Temple's inequality for a linear rotor in an axial field

(a) A linear rotor has H = L² + V with V = −(1/4) cos θ + 2 cos²θ − 2 cos³θ, in units of its rotational constant. E₀ is its lowest energy with L_z = 2. Enclose E₀ from the mean and variance of H in simple states, with a proved bound on the next level.
(b) As in (a), with V = −cos θ + 2 cos²θ − 2 cos³θ.
(c) As in (a), with V = −2 cos θ + 2 cos²θ − 2 cos³θ.

Bounds are rounded outwards (lower ones down, upper ones up), and energy variances are rounded up. Gaps and percentages come from the rounded numbers as printed.

(a) Writing ψ = f(θ) sin²θ e^(2iϕ) turns H into −∇² + V on f, where ∇²f = f″ + 5f′ cot θ, with weight sin⁵θ, and V gains the constant 6. With c = cos θ ∈ [−1, 1] and the constant 6 included, V = −2c³ + 2c² − c/4 + 6.

Let E₁ be the next level in this sector. Without V, level n is n(n + 5). Since
  V − 23/4 = −2c³ + 2c² − c/4 + 1/4 = (1 − c)(2c² + 1/4) ≥ 0
min–max gives E₁ ≥ 6 + 23/4 = 47/4.

If E₁ ≥ ρ, then (H − E₀)(H − ρ) ≥ 0, so a state of mean energy η < ρ and variance σ² gives Temple's bounds η − σ²/(ρ − η) ≤ E₀ ≤ η. Take ρ = 47/4.

For f = 1 + c/5, (H − 6)f = −2c⁴/5 − 8c³/5 + 39c²/20 + 19c/20. Averaging over the normalized measure, ⟨cⁿ⁺²⟩/⟨cⁿ⟩ = (n + 1)/(n + 7) and odd moments vanish, so ⟨c²⟩ = 1/7, ⟨c⁴⟩ = 1/21, ⟨c⁶⟩ = 5/231 and ⟨c⁸⟩ = 5/429. Then
  ‖f‖² = ⟨c²/25 + 2c/5 + 1⟩ = 1/175 + 1 = 176/175
  (f, (H − 6)f) = ⟨−2c⁵/25 − 18c⁴/25 − 121c³/100 + 107c²/50 + 19c/20⟩ = −6/175 + 107/350 = 19/70
  ‖(H − 6)f‖² = ⟨4c⁸/25 + 32c⁷/25 + c⁶ − 7c⁵ + 61c⁴/80 + 741c³/200 + 361c²/400⟩ = 4/2145 + 5/231 + 61/1680 + 361/2800 = 56681/300300
so η = 6 + (19/70)/(176/175) = 2207/352 and σ² = (56681/300300)/(176/175) − (95/352)² < 0.115. Thus E₀ ≥ 2207/352 − 0.115/(47/4 − 2207/352) > 6.2489.

So 6.2489 ≤ E₀ ≤ 6.2699, a gap of 0.32% of the height above the bottom of the well (6.51). Numerically (uncertified) E₀ ≈ 6.26027. On the same scale the lower bound misses it by 0.17%, and the upper by 0.15%. Weinstein's η − σ, which is first order in σ, gives only E₀ ≥ 5.9307 for this state.

(b) With c = cos θ ∈ [−1, 1] and the constant 6 included, V = −2c³ + 2c² − c + 6.

Without V, level n is n(n + 5). Since
  V − 5 = −2c³ + 2c² − c + 1 = (1 − c)(2c² + 1) ≥ 0
min–max gives E₁ ≥ 6 + 5 = 11.

Take ρ = 11.

For f = 1 + c/4, (H − 6)f = −c⁴/2 − 3c³/2 + 7c²/4 + c/2. Averaging over the normalized measure, ⟨cⁿ⁺²⟩/⟨cⁿ⟩ = (n + 1)/(n + 7) and odd moments vanish, so ⟨c²⟩ = 1/7, ⟨c⁴⟩ = 1/21, ⟨c⁶⟩ = 5/231 and ⟨c⁸⟩ = 5/429. Then
  ‖f‖² = ⟨c²/16 + c/2 + 1⟩ = 1/112 + 1 = 113/112
  (f, (H − 6)f) = ⟨−c⁵/8 − 7c⁴/8 − 17c³/16 + 15c²/8 + c/2⟩ = −1/24 + 15/56 = 19/84
  ‖(H − 6)f‖² = ⟨c⁸/4 + 3c⁷/2 + c⁶/2 − 23c⁵/4 + 25c⁴/16 + 7c³/4 + c²/4⟩ = 5/1716 + 5/462 + 25/336 + 1/28 = 541/4368
so η = 6 + (19/84)/(113/112) = 2110/339 and σ² = (541/4368)/(113/112) − (76/339)² < 0.0725. Thus E₀ ≥ 2110/339 − 0.0725/(11 − 2110/339) > 6.20900.

For f = 1 + c/4 − c²/12, (H − 6)f = c⁵/6 − 2c⁴/3 − 17c³/12 + 7c²/12 + c/2 + 1/6. With ⟨c¹⁰⟩ = 1/143 as well,
  ‖f‖² = ⟨c⁴/144 − c³/24 − 5c²/48 + c/2 + 1⟩ = 1/3024 − 5/336 + 1 = 745/756
  (f, (H − 6)f) = ⟨−c⁷/72 + 7c⁶/72 + 17c⁵/144 − 77c⁴/72 − 21c³/16 + 25c²/36 + 13c/24 + 1/6⟩ = 5/2376 − 11/216 + 25/252 + 1/6 = 1805/8316
  ‖(H − 6)f‖² = ⟨c¹⁰/36 − 2c⁹/9 − c⁸/36 + 25c⁷/12 + 67c⁶/48 − 163c⁵/72 − 187c⁴/144 + c³/9 + 4c²/9 + c/6 + 1/36⟩ = 1/5148 − 5/15444 + 335/11088 − 187/3024 + 4/63 + 1/36 = 3217/54054
so η = 6 + (1805/8316)/(745/756) = 10195/1639 and σ² = (3217/54054)/(745/756) − (361/1639)² < 0.0119. Thus E₀ ≥ 10195/1639 − 0.0119/(11 − 10195/1639) > 6.21776.

So 6.21776 ≤ E₀ ≤ 6.22026, a gap of 0.035% of the height above the bottom of the well (7.22). Numerically (uncertified) E₀ ≈ 6.219750. On the same scale the lower bounds 6.20900 and 6.21776 miss it by 0.15% and 0.028%, and the upper bounds 6.22419 and 6.22026 by 0.061% and 0.0071%. Weinstein's η − σ, which is first order in σ, gives only E₀ ≥ 6.11116 for the last state.

(c) With c = cos θ ∈ [−1, 1] and the constant 6 included, V = −2c³ + 2c² − 2c + 6.

Without V, level n is n(n + 5). Since
  V − 4 = −2c³ + 2c² − 2c + 2 = (1 − c)(2c² + 2) ≥ 0
min–max gives E₁ ≥ 6 + 4 = 10.

Take ρ = 10.

For f = 1 + 2c/5, (H − 6)f = −4c⁴/5 − 6c³/5 + 6c²/5 + 2c/5. Averaging over the normalized measure, ⟨cⁿ⁺²⟩/⟨cⁿ⟩ = (n + 1)/(n + 7) and odd moments vanish, so ⟨c²⟩ = 1/7, ⟨c⁴⟩ = 1/21, ⟨c⁶⟩ = 5/231 and ⟨c⁸⟩ = 5/429. Then
  ‖f‖² = ⟨4c²/25 + 4c/5 + 1⟩ = 4/175 + 1 = 179/175
  (f, (H − 6)f) = ⟨−8c⁵/25 − 32c⁴/25 − 18c³/25 + 34c²/25 + 2c/5⟩ = −32/525 + 34/175 = 2/15
  ‖(H − 6)f‖² = ⟨16c⁸/25 + 48c⁷/25 − 12c⁶/25 − 88c⁵/25 + 12c⁴/25 + 24c³/25 + 4c²/25⟩ = 16/2145 − 4/385 + 4/175 + 4/175 = 292/6825
so η = 6 + (2/15)/(179/175) = 3292/537 and σ² = (292/6825)/(179/175) − (70/537)² < 0.0249. Thus E₀ ≥ 3292/537 − 0.0249/(10 − 3292/537) > 6.1239.

For f = 1 + 3c/8 − 3c²/40, (H − 6)f = 3c⁵/20 − 9c⁴/10 − 11c³/10 + c²/5 + c/4 + 3/20. With ⟨c¹⁰⟩ = 1/143 as well,
  ‖f‖² = ⟨9c⁴/1600 − 9c³/160 − 3c²/320 + 3c/4 + 1⟩ = 3/11200 − 3/2240 + 1 = 2797/2800
  (f, (H − 6)f) = ⟨−9c⁷/800 + 99c⁶/800 − 21c⁵/200 − 531c⁴/400 − 167c³/160 + 113c²/400 + 49c/160 + 3/20⟩ = 3/1120 − 177/2800 + 113/2800 + 3/20 = 727/5600
  ‖(H − 6)f‖² = ⟨9c¹⁰/400 − 27c⁹/100 + 12c⁸/25 + 51c⁷/25 + 37c⁶/40 − 169c⁵/200 − 39c⁴/50 − 23c³/100 + 49c²/400 + 3c/40 + 9/400⟩ = 9/57200 + 4/715 + 37/1848 − 13/350 + 7/400 + 9/400 = 4913/171600
so η = 6 + (727/5600)/(2797/2800) = 34291/5594 and σ² = (4913/171600)/(2797/2800) − (727/5594)² < 0.0118. Thus E₀ ≥ 34291/5594 − 0.0118/(10 − 34291/5594) > 6.1269.

So 6.1269 ≤ E₀ ≤ 6.1300, a gap of 0.038% of the height above the bottom of the well (8.13). Numerically (uncertified) E₀ ≈ 6.12901. On the same scale the lower bounds 6.1239 and 6.1269 miss it by 0.063% and 0.026%, and the upper bounds 6.1304 and 6.1300 by 0.017% and 0.012%. Weinstein's η − σ, which is first order in σ, gives only E₀ ≥ 6.0213 for the last state.